Carrying a lower bound's operators from one geometry to the next: 8 electrons in 6 orbitals of nitrosamine with its N1–H5 bond stretched to 1.65 Å

Nitrosamine (H₂N₂O, SMILES NN=O, with its heavy atoms numbered from the left), with its N1–H5 bond stretched from 1.01 to 1.65 Å. It lies in the xy plane. Bond lengths in Å: N1–N2 1.31. We keep 8 electrons in 6 localized RHF/6-31G* orbitals, and freeze the other 16. Filled in the mean field: 1 = σ(N1–N2), 2 = σ(N1–H5), 3 = p(O), 4 = πz(N1–N2). Empty: 5 = σ*(N1–H5), 6 = σ*(N1–N2).

Let a_p and b_p remove an up and a down electron from orbital p, and E_pq = a_p†a_q + b_p†b_q. Then H = Σ h_pq E_pq + ½ Σ (pq|rs) (E_pq E_rs − δ_qr E_ps) is defined by these rounded integrals, with h_pq = h_qp and (pq|rs) = (qp|rs) = (rs|pq). Any others are set to zero. That can drop small repulsion integrals. With that and the rounding, this H is only a model of the active space. Energies are in millihartree.
h11 = −4490, h22 = −3333, h33 = −2833, h44 = −3612, h55 = −2733, h66 = −3197, h12 = −191, h13 = −19, h15 = 100, h16 = −226, h23 = 77, h25 = −696, h26 = −95, h35 = −11, h36 = 129, h56 = −7
(11|11) = 840, (11|22) = 428, (11|33) = 324, (11|44) = 573, (11|55) = 386, (11|66) = 748, (22|22) = 583, (22|33) = 196, (22|44) = 465, (22|55) = 539, (22|66) = 422, (33|33) = 764, (33|44) = 267, (33|55) = 191, (33|66) = 343, (44|44) = 595, (44|55) = 409, (44|66) = 548, (55|55) = 572, (55|66) = 381, (66|66) = 732
(12|12) = 19, (13|13) = 5, (14|14) = 56, (15|15) = 20, (16|16) = 184, (24|24) = 34, (25|25) = 174, (26|26) = 20, (35|35) = 8, (36|36) = 18, (45|45) = 16, (46|46) = 29, (56|56) = 18
(11|12) = 25, (11|13) = −14, (11|15) = −40, (11|23) = −15, (11|25) = 140, (11|26) = 38, (11|36) = −50, (11|56) = 3, (22|12) = 22, (22|13) = −18, (22|15) = 22, (22|16) = 89, (22|25) = 73, (22|26) = 6, (22|35) = −23, (22|36) = −28, (22|56) = −3, (33|12) = −4, (33|13) = 15, (33|15) = −20, (33|16) = −47, (33|23) = −10, (33|25) = 38, (33|26) = 8, (33|35) = 53, (33|36) = 66, (33|56) = 10, (44|12) = 25, (44|13) = −18, (44|15) = −16, (44|16) = 92, (44|23) = −11, (44|25) = 149, (44|26) = 13, (44|35) = −5, (44|36) = −35, (44|56) = −13, (55|12) = 7, (55|13) = −16, (55|15) = 23, (55|16) = 78, (55|23) = 7, (55|25) = −10, (55|35) = −27, (55|36) = −24, (55|56) = −6, (66|12) = 20, (66|13) = −8, (66|15) = −34, (66|16) = −19, (66|23) = −13, (66|25) = 141, (66|26) = 29, (66|36) = −45
(12|13) = −4, (12|15) = 12, (12|16) = 16, (12|23) = −3, (12|25) = 24, (12|26) = 15, (12|36) = −3, (12|56) = 12, (13|16) = −23, (13|25) = −7, (14|24) = 20, (14|34) = −5, (14|45) = 7, (14|46) = 24, (15|16) = 7, (15|25) = −14, (15|26) = 10, (15|35) = −5, (15|56) = 13, (16|25) = 52, (16|26) = −3, (16|35) = −6, (16|36) = −7, (16|56) = −19, (23|25) = −13, (23|26) = −3, (24|34) = −3, (24|45) = 21, (24|46) = 12, (25|26) = 8, (25|35) = 8, (25|36) = −12, (25|56) = −7, (26|36) = −3, (26|56) = 16, (34|46) = −5, (35|36) = 8, (45|46) = 5

E₀ is the lowest energy of this finite-basis H for 8 electrons with total spin 0. ⟨H⟩ is linear in the moments γ_pq = ⟨E_pq⟩ and Γ(pq|rs) = ⟨E_pq E_rs⟩ − δ_qr γ_ps, the spin-free one- and two-electron reduced density matrices (RDMs). As H is real, we can take the state to be real, with γ_pq = γ_qp and Γ(pq|rs) = Γ(rs|pq) = Γ(qp|sr). Minimizing ⟨H⟩ over all values of the moments that meet a chosen set of necessary conditions is a semidefinite program, and gives a lower bound (the variational 2-RDM method, or bootstrap).

Our operators are the excitations E_pq, the triplet excitations M_pq = √6 b_p†a_q, the singlet pairs S_pq = b_q a_p + b_p a_q, the triplet pairs T_pq = √6 a_q a_p, the hole pairs S† and T†, and c_p = √2 a_p and c†. The square roots only clear fractions. Averaging a state over all directions of its spin leaves γ and Γ unchanged, so we always do so, for trial states too. Then γ and Γ determine the averages of our operators' products. Normal ordering gives
⟨S_pq†S_rs⟩ = Γ(pr|qs) + Γ(ps|qr)
⟨T_pq†T_rs⟩ = Γ(pr|qs) − Γ(ps|qr)
For holes, add 2δ_pq w_rs + 2δ_rs w_pq − δ_ps w_rq − δ_rq w_ps to each Γ(pq|rs), where w = δ − γ.

The N-representability conditions that we impose are:
- Sum rules, two for the number of electrons and one for the total spin: Σ γ_pp = 8, Σ_r Γ(pq|rr) = 7γ_pq and Σ_r Γ(pr|rq) = −2γ_pq.
- Box bounds: 0 ≤ γ_pp ≤ 2, 0 ≤ Γ(pp|qq) ≤ 4, and any other γ is within ±1 and Γ within ±2.
- ⟨A†A⟩ ≥ 0 for each single operator A above.
- The square O†O has ⟨O†O⟩ ≥ 0 for every real combination O of the operators in a chosen basis, so that their moment matrix ⟨A†B⟩ is positive semidefinite. It has a block for each type of operator, and the constant 1 counts as type E. Complete blocks give the P (S, T), Q (S†, T†) and G (E, M) conditions.

This H is small enough to diagonalize, so we do that first. To make a trial state, we take the main kets of the exact lowest state, and optimize and round their amplitudes. This trial state, which we don't normalize, gives an upper bound. In its kets, pq creates the singlet pair a_p†b_q† + a_q†b_p†, and pp creates a_p†b_p†.
ψ = 500|11 22 33 44⟩ − 110|11 33 44 55⟩ − 37|22 33 44 66⟩ − 16|12 33 44 55⟩ − 14|11 25 33 44⟩ − 11|16 25 33 44⟩ + 10|11 23 44 55⟩ + 9|33 44 55 66⟩ − 8|11 22 33 66⟩ − 6|11 22 33 55⟩ − 5|22 33 44 55⟩ − 4|11 22 44 66⟩ − 4|11 33 44 56⟩ − 4|15 26 33 44⟩ − 3|11 22 44 55⟩ + 3|11 25 36 44⟩ − 3|11 26 33 44⟩ − 3|11 33 44 66⟩ − 3|13 22 44 55⟩ − 3|13 22 44 66⟩ − 2|11 22 33 56⟩ − 2|11 22 44 56⟩ − 2|12 33 44 66⟩ + 2|16 22 35 44⟩ − 2|22 33 44 56⟩ + 2|26 33 44 55⟩
Its energy is U ≈ −17028.331, and its correlation energy, counted from its first ket, is 58. The orbitals hold 1.99, 1.90, 2.00, 2.00, 0.10 and 0.01 electrons. By the gap we mean U minus the lower bound, and by a gain or loss a rise or fall of the lower bound. We also solve with complete blocks beforehand, and use that bound and E₀ to judge our progress and decide when to stop.

We start from 15 operators, and add 53 by a quick search that, after each solve, takes the candidate with the highest estimated gain per operator. That gives this basis:
Complete blocks: T
Block E: E12, E13, E16, E25, E31, E52, E61
Block M: all but M13, M22, M31, M32, M33, M34, M36, M54, M61, M63 and M64
Block S: S22, S35, S44, S55, S66
Block S†: S13†, S15†, S16†, S23†, S33†, S35†, S36†, S44†, S56†, S66†
Block T†: T12†, T13†, T15†, T23†, T35†, T36†
The bound is then −17128.5.

At each step we look for single operators or small groups that would rule out the current minimizer, and shortlist them, mainly by cheap estimates that use ψ. We try each candidate by solving again, and keep the one that raises the bound most per operator. Those that we show or work through are picked afterwards: the winner, and a sample that favours large gains and violations. Choices are made before rounding, and ties or very near ties are broken arbitrarily. Gains, losses and computed bounds follow from the rounded gaps, so a very small gain or loss shows as zero. Moments, matrix entries, weights and other diagnostics are each rounded from unrounded values, so they can disagree in the last digits, or show as zero when small. Numbers are computed in floating point unless they are called proved. Proved bounds are rounded outwards, and the windows between them come from the printed numbers, as do percentages. By the minimizer we mean the optimal moments, taken near their analytic centre if they aren't unique.

The dual solution is a certificate: it writes ⟨H⟩ as the bound plus nonnegative terms, such as weighted squares. A term's slack is its value in ψ, so the slacks add up to the gap and show where the bound, or ψ, falls short. In a tight certificate, an operator's square can therefore have a large weight only if the operator nearly annihilates ψ. A certificate's split into squares isn't unique, so squares that we quote in different places can come from different splits.

Step 1. The gap is 100.2. We try 31 candidates, and show 11.
Terms with most slack, taking at most one from each block: the square of E16 + 0.3 E61 + 0.1 E25 + 0.09 E52 + … with weight 303 has 32; the square of M25 − 0.88 M21 + 0.88 M56 − 0.87 M11 + … with weight 10 has 18; the square of S55 − 0.59 S35 + 0.47 S22 + 0.43 S66 + … with weight 16 has 8.
(a) The minimizer has γ55 = 0.70 (0.10 in ψ) and γ23 = −0.25 (−0.01 in ψ; coefficient 154 in ⟨H⟩, counting every term with this moment). For A = T25† and B = T35†,
⟨A†A⟩ = 6 − 3γ22 − 3γ55 + Γ(22|55) − Γ(25|52) = 0
⟨A†B⟩ = −3γ23 + Γ(23|55) − Γ(25|53) = 1.03, ⟨B†B⟩ = 6 − 3γ33 − 3γ55 + Γ(33|55) − Γ(35|53) = 0.00
So O = A − B has ⟨O†O⟩ = −2.1, against less than 0.01 in ψ.
Adding T25† gains 14.2.
(b) The minimizer has Γ(11|13) = −0.21 (0.00 in ψ; coefficient −28 in ⟨H⟩) and Γ(11|11) = 1.69 (1.98 in ψ). For A = S11† and B = S13†,
⟨A†A⟩ = 4 − 4γ11 + 2Γ(11|11) = 0
⟨A†B⟩ = −2γ13 + 2Γ(11|13) = −0.64, ⟨B†B⟩ = 2 − γ11 − γ33 + Γ(11|33) + Γ(13|31) = 0.14
So O = A + 0.9B has ⟨O†O⟩ = −1.0, against 0.02 in ψ.
Adding S11† gains 39.7.
(c) The minimizer has Γ(25|55) = 0.293 (0.01 in ψ; coefficient −20 in ⟨H⟩), Γ(25|52) = −0.40 (0.00 in ψ; coefficient 174 in ⟨H⟩), Γ(25|53) = −0.28 (0.01 in ψ; coefficient 16 in ⟨H⟩), Γ(22|55) = 0.80, Γ(23|55) = 0.01, Γ(33|55) = 1.20, Γ(35|53) = −0.50, Γ(35|55) = 0.11 and Γ(55|55) = 0.37. For O = S25 − 0.8 S55 + 0.5 S35,
⟨O†O⟩ = [Γ(22|55) + Γ(25|52)] + 1.28Γ(55|55) + 0.25[Γ(33|55) + Γ(35|53)] − 3.2Γ(25|55) + [Γ(23|55) + Γ(25|53)] − 1.6Γ(35|55) = 0.40 + 0.47 + 0.18 − 0.94 − 0.27 − 0.18 = −0.34, against 0.11 in ψ.
Adding S25 gains 7.7.
Gains from other candidates: E14 and E24 → 6.2; E36 → 9.2; M22 → 7.9; M31 → 5.0; M32 → 9.9; M34 → 4.5; S26† → 9.0; c2† and c3† → 0.1.
We keep S11†, which puts a singlet pair into σ(N1–N2). Since S11† puts an electron into the nearly full σ(N1–N2), it nearly annihilates ψ, and its square averages to only 0.022 there. The new certificate has S11† in the square of S11† − 0.24 S15† + 0.2 S66† − 0.16 S16† + …, with weight 171, and its cross terms with S11† supply 134 of the coefficient 184 of Γ(16|16) in ⟨H⟩.

In tables, O combines the new operators, and perhaps some already in the basis, so that its square has a negative average at the minimizer.

Steps 2 to 25, showing only what we keep:
step | gap | add | O | ⟨O†O⟩ | in ψ | gain
2 | 60.5 | T25† | T25† − T35† | −0.70 | 0.002 | 11.7
3 | 48.8 | T16† | T16† − T35† | −0.40 | 0.010 | 6.4
4 | 42.4 | M36 | M36 − 0.6 M21 + 0.1 M51 | −0.28 | 0.14 | 6.5
5 | 35.9 | M32 | M26 + M32 | −1.9 | 0.01 | 3.8
6 | 32.1 | M61 | M16 + 0.7 M66 − 0.5 M36 − 0.2 M61 | −0.073 | 0.093 | 3.6
7 | 28.48 | E36 | E36 − 0.8 E25 − 0.3 E52 | −0.19 | 0.031 | 3.39
8 | 25.09 | S22†, S25† | S25† + 0.8 S44† + 0.5 S22† | −0.21 | 0.036 | 5.91
9 | 19.18 | T26† | T16† + 0.3 T26† | −0.036 | 0.0083 | 3.71
10 | 15.47 | S55† | S44† + 0.9 S22† + 0.3 S55† | −0.19 | 0.034 | 3.35
11 | 12.12 | E53 | E16 − 0.1 E53 + 0.1 E61 | −0.019 | 0.020 | 1.29
12 | 10.83 | S11 | S66 + 0.1 S11 | −0.018 | 0.0045 | 1.34
13 | 9.49 | S12† | S12† + 0.9 S44† + 0.1 S56† | −0.032 | 0.010 | 0.68
14 | 8.81 | S26† | S44† + 0.4 S26† + 0.04 S66† | −0.011 | 0.019 | 0.70
15 | 8.11 | S25 | S66 + 0.8 S25 + 0.1 S11 | −0.023 | 0.011 | 0.57
16 | 7.54 | S12 | S55 − 0.5 S25 + 0.2 S22 − 0.1 S12 | −0.0089 | 0.0089 | 0.78
17 | 6.76 | E63 | E16 − 0.9 E36 + 0.8 E25 + 0.27 E52 + 0.14 E61 − 0.07 E63 | −0.0074 | 0.016 | 0.44
18 | 6.32 | S23 | S55 − 0.6 S25 + 0.2 S22 − 0.1 S35 − 0.07 S12 + 0.07 S23 | −0.0071 | 0.0059 | 0.36
19 | 5.96 | S15 | S66 + 0.4 S25 − 0.2 S15 − 0.1 S55 + 0.08 S11 + 0.03 S44 | −0.0041 | 0.0047 | 0.34
20 | 5.62 | T56† | T23† + 0.8 T16† + 0.2 T26† − 0.03 T56† | −0.0053 | 0.0048 | 0.22
21 | 5.40 | S26 | S66 + 0.8 S26 + 0.1 S11 + 0.03 S44 | −0.0054 | 0.012 | 0.26
22 | 5.14 | E22 | E16 + E25 + 0.27 E52 + 0.12 E61 + 0.05 E22 − 0.04 E63 | −0.0059 | 0.0065 | 0.19
23 | 4.95 | S16, S33, S56 | S66 − 0.9 S16 + 0.4 S56 + 0.08 S11 + 0.04 S44 + 0.02 S33 | −0.0060 | 0.0060 | 0.42
24 | 4.53 | E51 | E25 + 0.22 E52 + 0.04 E61 + 0.03 E22 − 0.03 E51 − 0.03 E63 | −0.00079 | 0.0025 | 0.16
25 | 4.37 | E33 | E16 + 0.08 E61 + 0.07 E22 − 0.07 E33 + 0.04 E52 − 0.01 E53 | −0.00061 | 0.0012 | 0.16

With 28 operators added, the gap is 4.21. We stop here to keep the program small. The gap misses our target of 3.40 by a factor of about 1.24, so we loosen our target for the next geometry by that factor. We try removing each operator in turn, and drop 19 that add little. We keep these, with a gap of 4.54:
Block E: E13, E16, E22, E25, E31, E33, E36, E51, E52, E53, E61, E63
Block M: all but M12, M13, M21, M22, M23, M24, M31, M33, M34, M53, M54, M63, M64 and M65
Block S: all but S13, S14, S24, S34, S36, S45 and S46
Block S†: all but S14†, S24†, S34†, S45† and S46†
Block T: T15, T16, T26, T36
Block T†: all but T12†, T14†, T24†, T34†, T45† and T46†

The sum-of-squares certificate for the conditions that we chose, rounded to rational numbers and verified in exact arithmetic, proves E₀ ≥ −17032.87. These are some of its main squares:
weight | operator | slack
485 | E16 + 0.1 E25 + 0.08 E61 + 0.08 E13 + … | 0.30
148 | S11† − 0.2 S16† − 0.17 S36† + 0.12 S44† + … | 0.12
127 | E25 + 0.22 E52 − 0.13 E36 − 0.11 E31 + … | 0.17
62 | S25 − 0.91 S55 − 0.32 S56 − 0.19 S15 + … | 0.30
To see why E16 and E61 go together, note that E16|22 33 44 66⟩ = E61|11 22 33 44⟩. These kets have amplitudes −37 and 500 in ψ, so they cancel in E16 + 0.074 E61. Its square averages to 0.0028 in ψ, against 0.014 for E16 alone.
Since S16† puts an electron into the nearly full σ(N1–N2), it nearly annihilates ψ, and its square averages to only 0.0048 there.
Note that E25|11 33 44 55⟩ = E52|11 22 33 44⟩. These kets have amplitudes −110 and 500 in ψ, so they cancel in E25 + 0.22 E52. Its square averages to 0.0088 in ψ, against 0.10 for E25 alone.

With the trial state, we have proved −17032.87 ≤ E₀ ≤ −17028.33, a window of 4.54, or 7.8% of ψ's correlation energy. Our earlier diagonalization gave E₀ ≈ −17028.55, so the lower bound is off by 4.32 and the upper by 0.22.

The next geometry: 8 electrons in 6 orbitals of nitrosamine. The orbitals are now 1 = σ(N1–N2), 2 = σ(N1–H5), 3 = p(O), 4 = pz(N1), 5 = σ*(N1–H5), 6 = σ*(N1–N2). We number each geometry's orbitals to match the last as well as we can, by their names, integrals and mean-field density, and carry each operator over by those numbers. H now has these integrals:
h11 = −4593, h22 = −4052, h33 = −2864, h44 = −3740, h55 = −2853, h66 = −3303, h12 = −192, h13 = −7, h15 = 26, h16 = −272, h23 = 32, h25 = −572, h26 = −94, h35 = 3, h36 = 138, h56 = −3
(11|11) = 845, (11|22) = 475, (11|33) = 326, (11|44) = 570, (11|55) = 442, (11|66) = 751, (22|22) = 787, (22|33) = 204, (22|44) = 534, (22|55) = 686, (22|66) = 475, (33|33) = 773, (33|44) = 265, (33|55) = 200, (33|66) = 343, (44|44) = 595, (44|55) = 481, (44|66) = 544, (55|55) = 669, (55|66) = 440, (66|66) = 732
(12|12) = 18, (13|13) = 5, (14|14) = 54, (15|15) = 18, (16|16) = 185, (24|24) = 46, (25|25) = 168, (26|26) = 25, (35|35) = 3, (36|36) = 18, (45|45) = 21, (46|46) = 29, (56|56) = 20
(11|12) = 19, (11|13) = −16, (11|15) = −16, (11|16) = −3, (11|23) = −8, (11|25) = 119, (11|26) = 41, (11|36) = −49, (22|12) = 18, (22|13) = −21, (22|15) = 27, (22|16) = 112, (22|23) = 8, (22|25) = 63, (22|35) = −16, (22|36) = −33, (33|12) = −5, (33|13) = 14, (33|15) = −15, (33|16) = −47, (33|23) = −7, (33|25) = 29, (33|26) = 10, (33|35) = 32, (33|36) = 66, (33|56) = 3, (44|12) = 18, (44|13) = −19, (44|15) = −4, (44|16) = 94, (44|23) = −3, (44|25) = 126, (44|26) = 12, (44|35) = −5, (44|36) = −35, (44|56) = −11, (55|12) = 9, (55|13) = −19, (55|15) = 21, (55|16) = 103, (55|23) = 8, (55|25) = 7, (55|26) = −4, (55|35) = −16, (55|36) = −30, (66|12) = 13, (66|13) = −10, (66|15) = −14, (66|16) = −19, (66|23) = −6, (66|25) = 121, (66|26) = 30, (66|36) = −44, (66|56) = −6
(12|13) = −3, (12|15) = 14, (12|16) = 14, (12|25) = 15, (12|26) = 17, (12|56) = 14, (13|16) = −22, (13|25) = −8, (14|24) = 24, (14|34) = −5, (14|45) = 11, (14|46) = 24, (15|16) = 3, (15|25) = −9, (15|26) = 12, (15|35) = −3, (15|56) = 17, (16|25) = 50, (16|26) = −7, (16|35) = −3, (16|36) = −8, (16|56) = −11, (23|25) = −6, (23|26) = −3, (24|34) = −3, (24|45) = 26, (24|46) = 15, (25|26) = 6, (25|35) = 6, (25|36) = −11, (25|56) = −11, (26|56) = 18, (34|46) = −4, (35|36) = 5, (45|46) = 8

As before, we first diagonalize H, solve with complete blocks, and make a trial state:
ψ = 500|11 22 33 44⟩ − 42|11 33 44 55⟩ − 38|22 33 44 66⟩ − 9|16 25 33 44⟩ − 8|11 22 33 66⟩ − 6|11 22 33 55⟩ − 5|12 33 44 55⟩ − 4|11 22 44 66⟩ − 4|11 33 44 66⟩ − 4|12 33 44 66⟩ − 4|15 26 33 44⟩ + 4|33 44 55 66⟩ − 3|11 22 33 56⟩ + 3|11 25 36 44⟩ − 3|13 22 44 66⟩ − 3|22 33 44 55⟩ + 2|11 23 44 55⟩ − 2|11 25 33 44⟩ − 2|11 26 33 44⟩ − |11 33 44 56⟩
Its energy is U ≈ −18280.996, and its correlation energy, counted from its first ket, is 33. The orbitals hold 1.99, 1.98, 2.00, 2.00, 0.02 and 0.01 electrons.

With the same 77 operators, the bound is −18284.03 and the gap is 3.03. This is what removing some of them would lose, for the last H and for this one:
operator | loss before | loss now
E22 | 0.39 | 0.02
E31 | 0.26 | 0.04
M44 | 1.96 | 1.18
M62 | 0.15 | 0.21
S33† | 11.04 | 2.12
T23† | 14.64 | 0.20

Step 1. The gap is 3.03. We try 32 candidates, and show 9.
Terms with most slack: the square of T16 − 0.76 T26 − 0.53 T15 − 0.2 T36 with weight 26 has 0.5; the square of T25† − 0.87 T16† − 0.13 T26† − 0.06 T23† + … with weight 165 has 0.44.
The off-diagonal moments that lower the minimizer's energy most, relative to ψ, are Γ(16|22) = −0.009 (0.000 in ψ; coefficient 224 in ⟨H⟩), γ25 = −0.0056 (−0.0072 in ψ; coefficient −1144 in ⟨H⟩) and Γ(16|44) = −0.007 (0.000 in ψ; coefficient 188 in ⟨H⟩).
add | O | ⟨O†O⟩ | in ψ | gain
E12 | E16 − 0.4 E12 + 0.08 E61 + 0.03 E52 | −0.0021 | 0.0025 | 0.07
E12, E21, E65 | E12 + 0.8 E65 − 0.3 E21 | −0.013 | 0.011 | 0.49
E12, E56, E65 | E12 + E65 − 0.4 E56 | −0.017 | 0.014 | 0.51
E12, E65 | E12 + 0.9 E65 | −0.011 | 0.012 | 0.40
E35 | E35 − 0.9 E16 − 0.07 E61 − 0.02 E52 | −0.0015 | 0.00044 | 0.03
M12 | M44 + 0.6 M32 − 0.4 M11 + 0.4 M12 | −0.0035 | 0.0038 | 0.15
T12† | T16† + 0.5 T12† | −0.0056 | 0.0014 | 0.10
T14†, T24† | T14† + T24† | −0.013 | 0 | 0.16
T14†, T24†, T46† | T24† + 0.9 T14† + 0.6 T46† | −0.019 | 0.0004 | 0.19
We keep E12 and E65.

With 2 operators added, the gap is 2.633. We stop here, because the gap meets our loosened target of 2.928, though it misses the original one of 2.361. Complete blocks would leave 1.081. We try removing each operator in turn, and drop E13, E31, M51, M56, S15, S35 and T36, which add little. The gap is then 2.821.

The sum-of-squares certificate for the conditions that we chose, rounded to rational numbers and verified in exact arithmetic, proves E₀ ≥ −18283.818. These are some of its main squares:
weight | operator | slack
466 | E16 + 0.13 E25 − 0.1 E36 + 0.08 E61 + … | 0.24
402 | E25 + 0.09 E52 − 0.04 E36 + 0.04 E61 + … | 0.09
107 | S66 − 0.28 S16 + 0.09 S26 + 0.08 S25 + … | 0.19
104 | S55 − 0.42 S25 + 0.09 S16 + 0.08 S22 + … | 0.12
Note that E16|22 33 44 66⟩ = E61|11 22 33 44⟩. These kets have amplitudes −38 and 500 in ψ, so they cancel in E16 + 0.076 E61. Its square averages to 0.0018 in ψ, against 0.013 for E16 alone.

With the trial state, we have proved −18283.818 ≤ E₀ ≤ −18280.996, a window of 2.822, or 8.6% of ψ's correlation energy. Our earlier diagonalization gave E₀ ≈ −18281.164, so the lower bound is off by 2.654 and the upper by 0.168.

Here is a summary, with the gap that each H has if we give it the final basis, or complete blocks:
N1–H5 in Å | gap at first | added | dropped | kept | gap then | with the final basis | with complete blocks
1.65 | 100.2 | 28 | 19 | 77 | 4.54 | 6.53 | 1.661
1.01 | 3.03 | 2 | 7 | 72 | 2.821 | 2.821 | 1.081